Searching for the best lower bound from a fixed number of operators: one C–C π bond and one empty orbital of ethylene beside borane, 4.50 Å apart

Ethylene beside borane, stacked in parallel 4.50 Å apart (atoms 1 to 6 are the first one's). Bond lengths in Å: C1–C2 1.32. We keep 2 electrons in 3 localized RHF/cc-pVDZ orbitals, and freeze the other 22. Filled in the mean field: 1 = π(C1–C2). Empty: 2 = p(B), 3 = π*(C1–C2).

Let a_p and b_p remove an up and a down electron from orbital p, and E_pq = a_p†a_q + b_p†b_q. Then H = Σ h_pq E_pq + ½ Σ (pq|rs) (E_pq E_rs − δ_qr E_ps) is defined by these rounded integrals, with h_pq = h_qp and (pq|rs) = (qp|rs) = (rs|pq). Any others are set to zero. That can drop small repulsion integrals, apart from their mean field, which we add to h. With that and the rounding, this H is only a model of the active space. Energies are in millihartree.
h11 = −830, h22 = −120, h33 = −528, h12 = −10
(11|11) = 449, (11|22) = 124, (11|33) = 461, (22|22) = 481, (22|33) = 121, (33|33) = 503
(13|13) = 133
(11|12) = 10, (22|12) = −6, (33|12) = 11
(13|23) = 5

E₀ is the lowest energy of this finite-basis H for 2 electrons with total spin 0. ⟨H⟩ is linear in the moments γ_pq = ⟨E_pq⟩ and Γ(pq|rs) = ⟨E_pq E_rs⟩ − δ_qr γ_ps, the spin-free one- and two-electron reduced density matrices (RDMs). As H is real, we can take the state to be real, with γ_pq = γ_qp and Γ(pq|rs) = Γ(rs|pq) = Γ(qp|sr). Minimizing ⟨H⟩ over all values of the moments that meet a chosen set of necessary conditions is a semidefinite program, and gives a lower bound (the variational 2-RDM method, or bootstrap).

Our operators are the excitations E_pq, the triplet excitations M_pq = √6 b_p†a_q, the singlet pairs S_pq = b_q a_p + b_p a_q, the triplet pairs T_pq = √6 a_q a_p, the hole pairs S† and T†, and c_p = √2 a_p and c†. The square roots only clear fractions. Averaging a state over all directions of its spin leaves γ and Γ unchanged, so we always do so, for trial states too. Then γ and Γ determine the averages of our operators' products. Normal ordering gives
⟨M_pq†M_rs⟩ = 3δ_pr γ_qs − Γ(qp|rs) − 2Γ(qs|rp)
⟨S_pq†S_rs⟩ = Γ(pr|qs) + Γ(ps|qr)
For holes, add 2δ_pq w_rs + 2δ_rs w_pq − δ_ps w_rq − δ_rq w_ps to each Γ(pq|rs), where w = δ − γ.

The N-representability conditions that we impose are:
- Sum rules, two for the number of electrons and one for the total spin: R = Σ γ_pp − 2, R_pq = Σ_r Γ(pq|rr) − γ_pq and V_pq = Σ_r Γ(pr|rq) − γ_pq are zero.
- Box bounds: 0 ≤ γ_pp ≤ 2, 0 ≤ Γ(pp|qq) ≤ 4, and any other γ is within ±1 and Γ within ±2.
- ⟨A†A⟩ ≥ 0 for each single operator A above.
- The square O†O has ⟨O†O⟩ ≥ 0 for every real combination O of the operators in a chosen basis, so that their moment matrix ⟨A†B⟩ is positive semidefinite. It has a block for each type of operator, and the constant 1 counts as type E. Complete blocks give the P (S, T), Q (S†, T†) and G (E, M) conditions. With only two electrons, P alone would already be exact.

This H is small enough to diagonalize, so we do that first. To make a trial state, we take the main kets of the exact lowest state, and optimize and round their amplitudes. This trial state, which we don't normalize, gives an upper bound. In its kets, pq creates the singlet pair a_p†b_q† + a_q†b_p†, and pp creates a_p†b_p†.
ψ = 10|11⟩ − 2|33⟩
Its energy is U ≈ −1236.846, and its correlation energy, counted from its first ket, is 26. The orbitals hold 1.92, 0.00 and 0.08 electrons. By the gap we mean U minus the lower bound, and by a gain or loss a rise or fall of the lower bound. We also solve with complete blocks beforehand, and use that bound and E₀ to judge our progress and decide when to stop.

We start with an empty basis. The bound is then −1585.

We may add 11 operators, and want the smallest gap. We first choose them greedily. At each step we look for single operators or small groups that would rule out the current minimizer, and shortlist them, mainly by cheap estimates that use ψ. We try each candidate by solving again, and keep the one that raises the bound most per operator. Those that we show or work through are picked afterwards: the winner, and a sample that favours large gains and violations. Choices are made before rounding, and ties or very near ties are broken arbitrarily. Gains, losses and computed bounds follow from the rounded gaps, so a very small gain or loss shows as zero. Moments, matrix entries, weights and other diagnostics are each rounded from unrounded values, so they can disagree in the last digits, or show as zero when small. Numbers are computed in floating point unless they are called proved. Proved bounds are rounded outwards, and the windows between them come from the printed numbers, as do percentages. By the minimizer we mean the optimal moments, taken near their analytic centre if they aren't unique.

The dual solution is a certificate: it writes ⟨H⟩ as the bound plus nonnegative terms, such as weighted squares. A term's slack is its value in ψ, so the slacks add up to the gap and show where the bound, or ψ, falls short. In a tight certificate, an operator's square can therefore have a large weight only if the operator nearly annihilates ψ. A certificate's split into squares isn't unique, so squares that we quote in different places can come from different splits.

Step 1. The gap is 348. We try 22 candidates, and show 8.
(a) The minimizer has Γ(13|23) = −2 (0.00 in ψ; coefficient 10 in ⟨H⟩, counting every term with this moment), γ22 = 0, γ33 = 0, Γ(11|33) = 0, Γ(13|31) = 0, Γ(22|33) = 0 and Γ(23|32) = 0. For O = M13 − M32,
⟨O†O⟩ = [3γ33 − 2Γ(11|33) − Γ(13|31)] + [3γ22 − 2Γ(22|33) − Γ(23|32)] + 6Γ(13|23) = 0.00 + 0.00 − 12.00 = −12.00, against 0.2 in ψ.
Adding M13 and M32 would constrain Γ(13|23), whose box-bound term has slack 20. They gain 20.
(b) The minimizer has Γ(13|13) = −2 (−0.38 in ψ; coefficient 133 in ⟨H⟩) and γ11 = 2. For O = M13 − 0.6 M31,
⟨O†O⟩ = [3γ33 − 2Γ(11|33) − Γ(13|31)] + 0.36[3γ11 − 2Γ(11|33) − Γ(13|31)] + 3.6Γ(13|13) = 0.00 + 2.16 − 7.20 = −5.04, against 0.92 in ψ.
Adding M13 and M31 would constrain Γ(13|13), whose box-bound term has slack 215. They gain 240.
(c) The minimizer has Γ(11|11) = 2 and Γ(33|33) = 0. For O = S11† + 0.6 S33†,
⟨O†O⟩ = [4 − 4γ11 + 2Γ(11|11)] + 0.36[4 − 4γ33 + 2Γ(33|33)] + 2.4Γ(13|13) = 0.00 + 1.44 − 4.80 = −3.36, against 0.62 in ψ.
Adding S11† and S33† would constrain Γ(13|13), whose box-bound term has slack 215. They gain 240.
Gains from other candidates: E13, E23 and E31 → 268; E13 and E31 → 226; M12, M21 and M22 → 64; S13 and S23 → 24; S11†, S12† and S33† → 259.
We keep M13 and M31. To see why M13 and M31 go together, note that M13|33⟩ = −M31|11⟩. These kets have amplitudes −2 and 10 in ψ, so they cancel in M13 − 0.2 M31. Its square averages to 0 in ψ, against 0.23 for M13 alone. The new certificate has M31 in the square of M13 − 0.19 M31, with weight 114, and its cross terms with M31 supply all of the coefficient 133 of Γ(13|13) in ⟨H⟩.

In tables, O combines the new operators, and perhaps some already in the basis, so that its square has a negative average at the minimizer.

Step 2. The gap is 108.0. We try 22 candidates, and show 9.
The off-diagonal moments that lower the minimizer's energy most, relative to ψ, are Γ(12|33) = −2 (0.00 in ψ; coefficient 22 in ⟨H⟩), Γ(12|22) = 2 (0.00 in ψ; coefficient −12 in ⟨H⟩) and Γ(13|23) = −2 (0.00 in ψ; coefficient 10 in ⟨H⟩).
The minimizer has Γ(13|23) = −2 (0.00 in ψ; coefficient 10 in ⟨H⟩), γ11 = 1.93, γ22 = 0, γ33 = 0.07, Γ(11|22) = 0, Γ(12|21) = 0 and Γ(33|33) = 0.07. For O = S12† + 0.6 S33†,
⟨O†O⟩ = [2 − γ11 − γ22 + Γ(11|22) + Γ(12|21)] + 0.36[4 − 4γ33 + 2Γ(33|33)] + 2.4Γ(13|23) = 0.07 + 1.39 − 4.80 = −3.34, against 1.5 in ψ.
Adding S12† and S33† would constrain Γ(13|23), whose box-bound term has slack 20. They gain 17.3.
Other candidates:
add | O | ⟨O†O⟩ | in ψ | gain
E12, E22 | E12 − E22 | −4.0 | 0 | 64.0
E13, E23, E32 | E13 + 0.7 E23 + 0.7 E32 | −5.5 | 0.11 | 43.1
E13, E32 | E13 + E32 | −3.9 | 0.08 | 20.0
E23, E31 | E23 + 0.6 E31 | −1.6 | 0.77 | 16.1
M23 | M13 − M23 | −12 | 0.5 | 39.1
S12, S22 | S12 − S22 | −8.0 | 0 | 64.0
S12, S22, S33 | S12 − 0.7 S22 + 0.7 S33 | −11 | 0.1 | 84.0
S13, S23 | S13 + S23 | −8.0 | 0 | 24.0
We keep M23, which moves an electron from π*(C1–C2) to p(B) and flips its spin.

Step 3. The gap is 68.9. We try 22 candidates, and show 8.
Terms with most slack, taking at most one from each block: 32(2 − Γ(12|22)) has 64.
(a) The minimizer has Γ(11|12) = −1.40 (0.00 in ψ; coefficient 20 in ⟨H⟩), γ12 = 0.51 (0.00 in ψ; coefficient −20 in ⟨H⟩), γ11 = 1.91, γ22 = 0, Γ(11|11) = 1.91, Γ(11|22) = 0 and Γ(12|21) = 0. For O = S11† + S12†,
⟨O†O⟩ = [4 − 4γ11 + 2Γ(11|11)] + [2 − γ11 − γ22 + Γ(11|22) + Γ(12|21)] + 2[2Γ(11|12) − 2γ12] = 0.18 + 0.09 − 7.64 = −7.37, against 0.23 in ψ.
Adding S11† and S12† gains 58.3.
(b) The minimizer has Γ(13|23) = −0.41 (0.00 in ψ; coefficient 10 in ⟨H⟩) and Γ(33|33) = 0.09. For O = S12 + 0.9 S33,
⟨O†O⟩ = [Γ(11|22) + Γ(12|21)] + 1.62Γ(33|33) + 3.6Γ(13|23) = 0.00 + 0.15 − 1.48 = −1.33, against 0.12 in ψ.
Adding S12 and S33 gains 4.9.
(c) For O = M11 − M12,
⟨O†O⟩ = [3γ11 − 3Γ(11|11)] + [3γ22 − 2Γ(11|22) − Γ(12|21)] − 2[3γ12 − 3Γ(11|12)] = 0.00 + 0.00 − 11.46 = −11.46, against 0 in ψ.
Adding M11 and M12 gains 60.9, though neither helps alone.
Gains from other candidates: E12 and E22 → 64.0; E13 and E32 → 4.9; M11, M12 and M22 → 68.7; M12 and M22 → 64.0; S12 and S22 → 64.0.
We keep E12 and E22. Since E12 takes an electron from the nearly empty p(B), it nearly annihilates ψ, and its square averages to about 0 there. The new certificate has E12 in the square of E12 − 0.71 E22, with weight 23.

If a square averages to −v at the minimizer, forcing it up to zero should raise the bound by about kv²/2, where k is its stiffness. A new operator often gains more than that, since it allows other squares too. One extra solve gives the stiffness of every square: 1/k = gᵀ(∇²Φ)⁻¹g, where g is the gradient of that average with respect to the independent moments, and Φ = −μ Σ log det is the interior-point solver's barrier, summed over the blocks and scalar inequalities, at the central path's point with μ = gap/200. These estimates can be a poor guide, so we leave them out at steps where box bounds account for much of the gap, and out of a step's table, or its set of worked examples, if that has an estimate far above the gap.

Step 4. The gap is 4.92. We try 17 candidates, and show 8.
Slack in each block or other part of the certificate, leaving out any that rounds to zero: M 4.92.
Terms with most slack: the square of M23 − 0.26 M31 + 0.21 M13 with weight 10 has 4.9.
(a) The minimizer has Γ(13|23) = −0.41 (0.00 in ψ; coefficient 10 in ⟨H⟩), γ11 = 1.912, γ22 = 0, γ33 = 0.09, Γ(11|22) = 0, Γ(12|21) = 0 and Γ(33|33) = 0.09. For O = S12† + 0.2 S33†,
⟨O†O⟩ = [2 − γ11 − γ22 + Γ(11|22) + Γ(12|21)] + 0.04[4 − 4γ33 + 2Γ(33|33)] + 0.8Γ(13|23) = 0.088 + 0.153 − 0.328 = −0.087, against 0.23 in ψ.
Adding S12† and S33† would give the enlarged matrix the lowest eigenvalue −0.085, whose eigenvector's square has stiffness 2000, which suggests a gain of 7.2, except that a gain can't exceed the gap. They gain 1.49.
(b) The minimizer has Γ(11|33) = 0, Γ(13|31) = 0, Γ(22|33) = 0 and Γ(23|32) = 0. For O = M32 − 0.9 M13,
⟨O†O⟩ = [3γ22 − 2Γ(22|33) − Γ(23|32)] + 0.81[3γ33 − 2Γ(11|33) − Γ(13|31)] + 5.4Γ(13|23) = 0.00 + 0.22 − 2.21 = −1.99, against 0.19 in ψ.
Adding M32 would give eigenvalue −1.2 and stiffness 0.17, so we expect 0.12. It gains 4.88.
(c) The minimizer has Γ(12|33) = −0.09 (0.00 in ψ; coefficient 22 in ⟨H⟩) and Γ(13|32) = −0.09 (0.00 in ψ; coefficient 10 in ⟨H⟩). For O = S13 + S23,
⟨O†O⟩ = [Γ(11|33) + Γ(13|31)] + [Γ(22|33) + Γ(23|32)] + 2[Γ(12|33) + Γ(13|32)] = 0.00 + 0.00 − 0.36 = −0.36, against 0 in ψ.
Adding S13 and S23 would give eigenvalue −0.18 and stiffness 500, so we expect 8.1, except that a gain can't exceed the gap. They gain 4.76.
Gains from other candidates: the constant and E11 → 4.04; E13, E31 and E32 → 4.88; E33 → 4.04; S12 and S33 → 4.88; S11† and S12† → 1.42.
We keep M32, which moves an electron from p(B) to π*(C1–C2) and flips its spin. Since M32 takes an electron from the nearly empty p(B), it nearly annihilates ψ, and its square averages to about 0 there.

With 6 operators added, the bound is −1236.882 and the gap is 0.036. We stop here, because the gap is already small enough. From now on we allow only 6 operators, instead of 11.

Later choices can make earlier ones redundant, so we next try swaps. We take out each of the added operators in turn, try up to 20 likely others in its place, and list the best of them. For up to seven rounds we make the best swap, unless it gains very little. After the first round, a table may show only the best swap and a random sample of the others.

Swap 1. The gap is 0.036.
take out | gap without it | put in | gap then
E12 | 64.0 | E21 | 4.53
E22 | 64.0 | E11 | 19.65
M13 | 252.5 | E33 | 240.3
M23 | 12.29 | E33 | 0.073
M31 | 240.2 | – | –
M32 | 4.92 | E33 | 0.883
These swaps would gain very little, if anything, so we stop.

A greedy search favours the blocks that it has already opened. So for each block that lacks more than 3 operators at the start, we also try filling it first, and using the others only once it stops gaining. In both stages we undo any last steps that gain little per operator. These are the operators picked, with the gap after each:
Block E first: E13 and E31 → 121.7; E23 → 80.4; E12 and E22 → 16.44; E32 → 13.75.
Block M first: M13 and M31 → 108.0; M23 → 68.9; M12 and M22 → 4.92; M32 → 0.035.
Block S first: S11 and S33 → 108.0; S12 → 88.0; S22 → 12.25; S13 and S23 → 0.024.
Block S† first: S11† and S33† → 108.0; S12† and S22† → 61.5; S13† and S23† → 7.53.
We also try a beam search, with a tighter shortlist. It extends each basis by only its most promising candidates, and keeps the best four such bases of each size, counting those with equal gaps as one. It picks these, with the gap after each: M13 and M31 → 108.0; M23 → 68.9; M32 → 64.0; M12 and M22 → 0.035.

We can also work downwards, by completing blocks and then repeatedly dropping the new operators that the certificate needs least, until few enough are left:
blocks completed | new operators | gap with them all | left after pruning | gap
M | 9 | 0.024 | M11, M12, M13, M23, M31, M32 | 0.140
all | 43 | 0.024 | S11, S12, S13, S22, S23, S33 | 0.024
We also try completing block E, but even that doesn't beat the greedy choice, so we don't prune it.

The best choice that we kept is S11, S12, S13, S22, S23 and S33, with a gap of 0.024 against the greedy 0.036. It has 0 operators in common with the greedy choice.

Completing every block, which gives all of P, Q and G, would leave a gap of 0.024. Adding the T1 and T2 conditions as well, ⟨O†O + OO†⟩ ≥ 0 for every cubic O, would leave 0.024.

For a proof in whole numbers, we take the conditions that we chose, and leave out operators or split blocks wherever that loses little. We then search for whole numbers near their sum-of-squares certificate for 40⟨H⟩, by lattice reduction and simulated annealing, having found nothing good enough for 10⟨H⟩ or 20⟨H⟩. Each Gram matrix Z below is given by its lower triangle. It is positive semidefinite, since in Gaussian elimination every pivot is positive, and so Σ Z_AB ⟨A†B⟩ ≥ 0.

S22: 7204
S33: 0 6839
S12: −320 100 6777
S11: 0 1330 0 259
Pivots: 7204, 6839, 6761, 0.30

S23: 6729
S13: 120 4688
Pivots: 6729, 4686

Sum rules: −24738 R + 8170 R11 + 640 R12 − 11628 R22 − 3958 R33 + 292 V11 + 160 V12 − 7069 V22 + 340 V33
Subtract the averages of all these from 40⟨H⟩. For example, these coefficients of 40⟨H⟩ split as follows:
γ12: −800 = −800 (sum rules)
Γ(11|12): 800 = 800 (sum rules)
Γ(12|22): −480 = −1280 (S) + 800 (sum rules)
Γ(12|33): 880 = 240 (S) + 640 (sum rules)
Γ(13|13): 5320 = 5320 (S)
Γ(13|23): 400 = 400 (S)
Γ(13|31): 5320 = 4688 (S) + 632 (sum rules)
Γ(13|32): 400 = 240 (S) + 160 (sum rules)
The remainder is −49476 + 1241γ22 + 1641Γ(11|22) + 9540Γ(11|33) + 13909Γ(22|22) + 13697Γ(22|33), which by the box bounds is at least −49476.
So E₀ ≥ −49476/40. The computed bound was −1236.870, so this shorter proof gives up 0.030.

With the trial state, we have proved −1236.900 ≤ E₀ ≤ −1236.846, a window of 0.054, or 0.21% of ψ's correlation energy. Our earlier diagonalization gave E₀ ≈ −1236.871, so the lower bound is off by 0.029 and the upper by 0.025.